The one-dimensional exponential model of Li–H

Four electrons on a continuous line repel by w(r) = exp(−r/2), in atomic units. Fixed nuclei of charges 3 and 1 at x = −1 and 1 attract each with v(x) = −3 exp(−|x + 1|/2) − exp(−|x − 1|/2). E is the lowest singlet. Nuclear repulsion is not included.

Bounds, including those on v, orbital energies and Onsager's cost, are rounded outwards (lower ones down, upper ones up). Gaps and the percentage recovered come from the printed numbers.

Cutting the line at ±14 with Neumann conditions can only lower E, and v ≥ −0.006 outside. With one, two, three or four electrons out there, their repulsion dropped and the rest bounded as below, the energy is at least −5.042 − 0.006 = −5.048, −4.292 − 2 × 0.006 = −4.304, −2.482 − 3 × 0.006 = −2.500 or −4 × 0.006 = −0.024. So a lower bound for |x| < 14 holds on the whole line, up to −5.048.

At the nuclei, v(−1) = −3 − exp(−1) = −3.368 and v(1) = −3 exp(−1) − 1 = −2.104. Inside the cuts, orbitals 1 to 4 have energies of at least −2.482, −1.610, −1.022, −0.587. Dropping w gives E ≥ −2 × 2.482 − 2 × 1.610 = −8.184.

Onsager: w is positive definite, so the four electrons with countercharges 1.8 and 1 at −1 and 1 have energy ≥ 0, self-terms included. In place of their repulsion, v becomes −1.2 exp(−|x + 1|/2), at a cost of ½(4 + 1.8² + 1²)w(0) + 1.8w(2) ≤ 4.783. The new levels inside the cuts give E ≥ −2 × 0.720 − 2 × 0.254 − 4.783 = −6.731, recovering 51% of w's effect (about 2.84).

A preliminary trial state gives E ≤ −5.33. Bazley's inequality w ≥ P[P(w + c)⁻¹P]⁻¹P − c holds for any projection P and shift c > 0. If P keeps the orbital products with energy under the cutoff −5.33 + 6c, all others stay at or above −5.33, and a finite matrix gives the bound. Projected singly, the pairs in the orbitals (1,1,2,2), even or odd under exchange, would trade means for harmonic means:
pair | number | ⟨w⟩ | 1/⟨1/(w + 0.02)⟩ − 0.02
(1,1) even | 1 | 0.694 | 0.628
(1,2) odd | 3 | 0.516 − 0.092 ≈ 0.424 | 0.363
(1,2) even | 1 | 0.516 + 0.092 ≈ 0.608 | 0.509
(2,2) even | 1 | 0.523 | 0.367
First order is about −8.184 + 0.694 + 3 × 0.424 + 0.608 + 0.523 ≈ −5.087. The cutoff −5.21 keeps 64 singlets and gives −5.377. The best trial state's main configurations in the first eight orbitals have these uncertified weights.
orbitals | energy | in that matrix's lowest state | in the best trial state
(1,1,2,2) | −2 × 2.482 − 2 × 1.610 = −8.184 | 0.7200 | 0.7067
(1,1,2,4) | −2 × 2.482 − 1.610 − 0.587 = −7.161 | 0.2056 | 0.2122
(1,2,2,3) | −2.482 − 2 × 1.610 − 1.022 = −6.724 | 0.0333 | 0.0364
(1,1,3,3) | −2 × 2.482 − 2 × 1.022 = −7.008 | 0.0228 | 0.0235
(1,1,2,3) | −2 × 2.482 − 1.610 − 1.022 = −7.596 | 0.0057 | 0.0055
(1,1,4,4) | −2 × 2.482 − 2 × 0.587 = −6.138 | 0.0044 | 0.0050
(1,2,3,4) | −2.482 − 1.610 − 1.022 − 0.587 = −5.701 | 0.0015 | 0.0021
all others | – | 0.0067 | 0.0086

Rayleigh–Ritz with walls at ±14 gives upper bounds, and gaps are relative to w's effect, 2.84.
c | cutoff | Neumann states | lower | upper | gap | time
0.02 | −5.21 | 64 | −5.377 | −5.336 | 1.4% | 0.13 s
0.15 | −4.43 | 158 | −5.359 | −5.338 | 0.74% | 0.21 s
0.3 | −3.53 | 397 | −5.3501 | −5.3403 | 0.35% | 0.35 s
0.5 | −2.33 | 1145 | −5.3460 | −5.3409 | 0.18% | 1.6 s
So −5.3460 ≤ E ≤ −5.3409. The trial state has ⟨Σw⟩ ≈ 2.51 and largest natural occupations 1.994, 1.935, 0.059, 0.009, with 2.40 and 1.60 electrons nearest to x = −1 and 1.

Moving the two nuclei gives:
distance | nuclear repulsion | that plus E
1 | 3w(1) = 1.8196 | [−3.892, −3.880]
1.5 | 3w(1.5) = 1.4171 | [−4.120, −4.109]
2 | 3w(2) = 1.10364 | [−4.2424, −4.2372]
2.5 | 3w(2.5) = 0.8595 | [−4.3070, −4.2977]
3.5 | 3w(3.5) = 0.5213 | [−4.3266, −4.3177]
The total falls at each step outwards.